Weighted clusters for the spin-1 Heisenberg model with single-ion anisotropy on the frustrated bilayer square lattice, J = (1, 0.5, 0.8), Δ = 1, D = 4

Spins 1 sit on the infinite frustrated bilayer square lattice. Its 2D cell has two sites (A1, A2), and A1(1,0) is A1 shifted by (1,0) cells. Each cell's nine bonds form three symmetry classes:
class 1, J₁ = 1: A1–A1(1,0), A1–A1(0,1), A2–A2(1,0), A2–A2(0,1) (in a layer, making separate nets)
class 2, J₂ = 0.5: A1–A2 (rungs, making dimers)
class 3, J₃ = 0.8: A1–A2(1,0), A1–A2(−1,0), A1–A2(0,1), A1–A2(0,−1) (diagonals between the layers, making separate nets)
H = Σ J (SˣᵢSˣⱼ + SʸᵢSʸⱼ + Δ SᶻᵢSᶻⱼ) + D Σ (Sᶻᵢ)² counts each bond once, with Δ = 1, D = 4 and ħ = 1. Bound the ground-state energy per site, e.

Bounds are rounded outwards (lower ones down, upper ones up). Gaps and percentages come from the printed numbers.

Let t₁, t₂, t₃ be the means of ⟨SˣSˣ + SʸSʸ⟩ over each class, z₁, z₂, z₃ those of ⟨SᶻSᶻ⟩ over each class and q that of ⟨(Sᶻ)²⟩ over the sites. Then e = 2t₁ + 0.25 t₂ + 1.6 t₃ + 2z₁ + 0.25 z₂ + 1.6 z₃ + 4q. One bond splits by its total Sᶻ, with levels −2, 1, −1, −1, 1, 1 in class 1; −1, 0.5, −0.5, −0.5, 0.5, 0.5 in class 2; −1.6, 0.8, −0.8, −0.8, 0.8, 0.8 in class 3. (Sᶻ)² is 0 or 1. Term by term, e ≥ −2 × 2 − (1/2) × 1 − 2 × 1.6 = −7.7000.

Any state bounds e from above. These repeat a unit along the given cell vectors, perhaps with commuting or disjoint gates on top, so that interval arithmetic can evaluate them on the infinite lattice.
optimized unit | repeated by | e ≤
four unentangled spins | (1,1) (1,−1) | −1.6485
one 8-site cluster | (2,0) (0,2) | −1.7470
two 10-site clusters joined by six 3-site and one 2-site gate | (3,−1) (1,3) | −1.7886

For Anderson's cluster bound, spread one cell's total couplings, 4 for t₁, 0.5 for t₂, 3.2 for t₃, 4 for z₁, 0.5 for z₂, 3.2 for z₃ and 8 for q, over the matching terms in a cluster, to make an operator W. Averaged over its symmetry copies, ⟨W⟩ = 2e in the ground state, so e ≥ λ/2 for its lowest eigenvalue λ. The weights can be tuned, and other terms added with weights that cancel over equivalent places, since neither changes that average. These are five of 29 clusters tried with tuned weights, each the best trade-off of bound and simplicity in its size range, except II, picked as a weaker contrast:
I, a triangle with one of its 13 neighbours: A1, A2, A2(1,0), A2(2,0)
II, a tetrahedron: A1, A2, A1(1,0), A2(1,0)
III, A1 with four of its nine neighbours: A1, A1(−1,0), A2, A2(−1,0), A1(1,0)
IV, a triangle with four of its 13 neighbours: A1, A2, A2(1,0), A2(0,1), A2(0,−1), A1(0,1), A1(0,−1)
V, A1 with eight of its nine neighbours: A1, A1(1,0), A1(−1,0), A1(0,1), A1(0,−1), A2(1,0), A2(−1,0), A2(0,1), A2(0,−1)

The table has certified lower bounds on e, with the number of free weights in brackets. The gap is from a row's best bound to the best trial state's energy, relative to 4.4553, that state's depth below the infinite-temperature energy 8/3.
cluster | sites | bonds by class | equal weights | tuned weights | added pair terms | added three-site terms | gap | seconds
I | 4 | 2+1+1 | −3.1059 | −2.7505 (5) | −2.7505 (6) | −2.7505 (8) | 22% | 0.3
II | 4 | 2+2+2 | −3.0274 | none free | none free | none free | 28% | 0.1
III | 5 | 3+2+3 | −2.7152 | −2.5454 (14) | −2.5447 (19) | −2.5402 (58) | 17% | 0.7
IV | 7 | 5+3+5 | −2.4325 | −2.2595 (14) | −2.2593 (22) | −2.2591 (85) | 11% | 5
V | 9 | 4+4+4 | −2.4032 | −2.0762 (2) | −2.0738 (8) | not run | 6.4% | 6
On V, tuned weights close 53% of the gap from −2.4032 and added pair terms 0.39%.

Number the sites of V from 1 to 9. Each row's terms share its weight evenly.
for | terms | equal weight | mean in a ground state of that W | tuned weight
t₁ | 1–2, 1–3, 1–4, 1–5 | 4 | −0.972 | 4
t₂ | 2–6, 3–7, 4–8, 5–9 | 0.5 | 0.710 | 0.5
t₃ | 1–6, 1–7, 1–8, 1–9 | 3.2 | −0.870 | 3.2
z₁ | 1–2, 1–3, 1–4, 1–5 | 4 | −0.074 | 4
z₂ | 2–6, 3–7, 4–8, 5–9 | 0.5 | −0.013 | 0.5
z₃ | 1–6, 1–7, 1–8, 1–9 | 3.2 | −0.049 | 3.2
q | 1 | 8/9 | 0.494 | 5.4
q | 2, 3, 4, 5 | 32/9 | 0.243 | 1.5
q | 6, 7, 8, 9 | 32/9 | 0.188 | 1.1
Equal weights let q be 0.188 on site 6 but 0.494 on the equivalent site 1. Tuning gives these two terms the weights 0.28 and 5.4, and both means become 0.353 in a mixture of the tuned W's lowest states. For total Sᶻ = 0, 1, 2, 3, 4, W's lowest levels are −4.1523, −4.0924, −3.9145, −3.6213, −3.2096, and no other sector goes below the least of them. With these rounded weights, interval Cholesky factorization proves W ≥ −4.1524, so e ≥ −2.0762.

The best lower bound is the table's entry for V with added pair terms, whose certificate isn't printed. So −2.0738 ≤ e ≤ −1.7886, which is 0.1401 to 0.4253 below the unentangled state's −1.6485. Diagonalizing 10 sites with periods (2,−1) (1,2) gives an uncertified −0.3735, which the upper bound rules out for the infinite lattice.
uncertified mean | optimum of cluster V | best trial state | difference × coefficient in e
t₁ | −0.9961 | −0.9459 | 0.1004
t₂ | 0.9702 | 0.8911 | −0.0198
t₃ | −0.9798 | −0.9092 | 0.1130
z₁ | −0.0486 | −0.0359 | 0.0254
z₂ | −0.0336 | 0.0067 | 0.0101
z₃ | −0.0403 | −0.0172 | 0.0370
q | 0.3534 | 0.3582 | 0.0192
The last column adds up to 0.2853, which differs from cluster V's gap of 0.2852 owing to rounding.

Retuning cluster IV, without added terms, at other values of D gives these bounds, beside some of its uncertified means:
D | e ≥ | q
1 | −3.5090 | 0.48
2 | −3.0526 | 0.44
3 | −2.6365 | 0.40
5 | −1.9227 | 0.32
6 | −1.6274 | 0.27
8 | −1.1639 | 0.19
Used as a trial state at another D, the original ground state has energy e + (q)(D − 4), which can't be below that row's bound. Since e ≤ −1.7886, D = 8 gives q ≥ (−1.1639 + 1.7886)/4 ≥ 0.156 and D = 1 gives q ≤ (−3.5090 + 1.7886)/(−3) ≤ 0.574.